Two-electron density-matrix bounds for triplet NI at 4 Å, (8e, 6o)

The bond is stretched from 2.00 to 4 Å. H is the Coulomb Hamiltonian of 8 electrons in the 6 natural orbitals of a ³A₂ CASSCF/def2-SVP (core potential on I) solution, with 12 inner orbitals (7 a₁, 1 a₂, 2 b₁, 2 b₂) kept full. This finite model is defined by its integrals in double precision, and its lower bounds say nothing about the continuum.

Orbitals (C2v labels; main atomic weights):
1 (b₁), 2 (b₂): I 5pπ
3 (a₁): σ; I 5p 50%, N 2p 50%
4 (b₁), 5 (b₂): N 2pπ
6 (a₁): σ*; N 2p 50%, I 5p 50%

The determinant Φ with occupations |222110⟩ and unpaired spins up lies at −350.7620 hartree. E is H's lowest triplet eigenvalue, in millihartree (mEh) from there, and −E will be called the correlation energy. How closely does each positivity condition bound E, and what does it forbid?

Energy bounds are rounded outwards (lower ones down, upper ones up). The gaps and percentages that follow come from the printed numbers, and are rounded up where marked ≤ and down where marked ≥.

⟨H⟩ is linear in the one- and two-electron density matrices (the moments), so its minimum under conditions that every state obeys is a lower bound, here certified in interval arithmetic. The minimizing moments are called the optimum. With annihilators a, occupations n = a†a and their total N, ⟨B†B⟩ ≥ 0 for any linear combination B of monomials aa (D), a†a† (Q) or a†a (G). For aaa (T1) or a†aa (T2), the three-electron terms cancel in ⟨B†B + BB†⟩ ≥ 0. With S_z = S = 1, the sum rules are ⟨X(N↑ − 5)⟩ = ⟨X(N↓ − 3)⟩ = ⟨XS₊⟩ = 0 for X = 1 or a†a. They fix 10 ↑↑, 15 ↑↓ and 3 ↓↓ electron pairs, and 0, 3 and 3 hole pairs. The 276 distinct moments fill blocks of these sizes.
operators | A₁ | A₂ | B₁ | B₂
D, Q, ΔS_z = 0 | 12 | 8 | 8 | 8
D, Q, ΔS_z = ±1 | 3 | 4 | 4 | 4
G, ΔS_z = 0 | 24 | 16 | 16 | 16
G, ΔS_z = ±1 | 12 | 8 | 8 | 8
T1, ΔS_z = ±1/2 | 22 | 24 | 22 | 22
T1, ΔS_z = ±3/2 | 4 | 8 | 4 | 4
T2, ΔS_z = ±1/2 | 78 | 72 | 78 | 78
T2, ΔS_z = ±3/2 | 22 | 24 | 22 | 22

H couples Φ by V = 54 mEh to a function with occupations |221111⟩ that lies Δ = 70 above it, so those two alone reach about Δ/2 − √(V² + Δ²/4) = −29. Full CI (28 ³A₂ functions) gives a state Ψ with the leading weights |222110⟩ 0.374, |221111⟩ 0.328, |220112⟩ 0.298 and occupations 2.000, 2.000, 1.076, 1.000, 1.000, 0.924. With such a weight, Φ may lie well above the Hartree–Fock determinant, which would make relative gaps look smaller. Ψ proves E ≤ −217.7524 and is numerically exact, so a lower bound's gap to that is its own slack. Among cheaper upper bounds, CISD (18 functions) gives −217.7523 and CISDT (27 functions) gives −217.7524, with excitations counted by orbital occupations.

In the ladder, Pauli caps each spin orbital at one electron. An eigenvalue is the least value of a condition's mean square over B with coefficients of norm 1, and the last column has those below −10⁻⁵ of the next two conditions, at each optimum.
conditions | E ≥ | gap | gap over −E | seconds | eigenvalues
D | −4089 | 3871.2476 | 1778% | 0.05 | Q −1.5, G −6.3
D+Pauli | −4074 | 3856.2476 | 1771% | 0.05 | Q −1.0, G −5.0
DQ | −428 | 210.2476 | 97% | 0.06 | G −0.88, T1 −0.50
DG | −235.34 | 17.5876 | 8.1% | 0.1 | Q −0.31, T1 −0.22
DQG | −217.7537 | 0.0013 | 0.00060% | 0.2 | –
DQG+T1 | −217.7528 | 0.0004 | 0.00018% | 0.3 | –
DQG+T2 | −217.7525 | 0.0001 | ≤ 0.000046% | 0.9 | –
DQG+T1+T2 | −217.7525 | 0.0001 | ≤ 0.000046% | 0.9 | –

The D+Pauli optimum violates Q, for example on orbitals 1 [I 5pπ] and 4 [N 2pπ]. For B = a†₁↑a†₄↑, B†B = (1−n₁↑)(1−n₄↑) = 1 − n₁↑ − n₄↑ + n₁↑n₄↑ has the rounded mean 0.000 in Ψ, but −1.000 in that optimum. In all, Q closes 95% of the D+Pauli gap. Imposing this inequality alone gains next to nothing. All of Q on these 2 orbitals gives E ≥ −4059, or 0.4% of the gain from Q.

The DQ optimum violates G, for example on orbitals 2 [I 5pπ] and 4 [N 2pπ]. For B = a†₄↑a₂↓, B†B = n₂↓(1−n₄↑) = n₂↓ − n₂↓n₄↑ has the mean 0.082 in Ψ, but −0.236 in that optimum. In all, G closes 99.999% of the DQ gap. Imposing this inequality alone gains next to nothing. All of G on these 2 orbitals gains next to nothing.

The DG optimum violates Q, for example on orbital 2 [I 5pπ]. For B = a†₂↑a†₂↓, B†B = (1−n₂↑)(1−n₂↓) = 1 − n₂↑ − n₂↓ + n₂↑n₂↓ has the rounded mean 0.000 in Ψ, but −0.070 in that optimum. In all, Q closes 99.99% of the DG gap. Imposing this inequality alone gives E ≥ −235.17, or 1.0% of the gain from Q.

The optima's moments, here and above, are uncertified. In this selection, n with no arrow counts both spins, and S is an orbital's spin.
rounded mean of | Ψ | DQG+T1+T2 | DQG+T1 | DQG | DQ
n₁, n₂ | 2.000 | 2.000 | 2.000 | 2.000 | 1.462
n₃ | 1.076 | 1.076 | 1.076 | 1.077 | 1.308
n₄, n₅ | 1.000 | 1.000 | 1.000 | 1.000 | 1.250
n₆ | 0.924 | 0.924 | 0.924 | 0.924 | 1.267
a†₆↑a†₆↓a₃↓a₃↑ | −0.334 | −0.334 | −0.334 | −0.334 | −0.076
S₄·S₅ | 0.250 | 0.250 | 0.250 | 0.250 | 0.000
S₃·S₄ | −0.082 | −0.082 | −0.082 | −0.082 | −0.134

So −217.7525 ≤ E ≤ −217.7524. CISD provably holds at least 217.7523/217.7537 ≥ 99.9% of the correlation energy by DQG, and 217.7523/217.7525 ≥ 99.9% by DQG+T1+T2.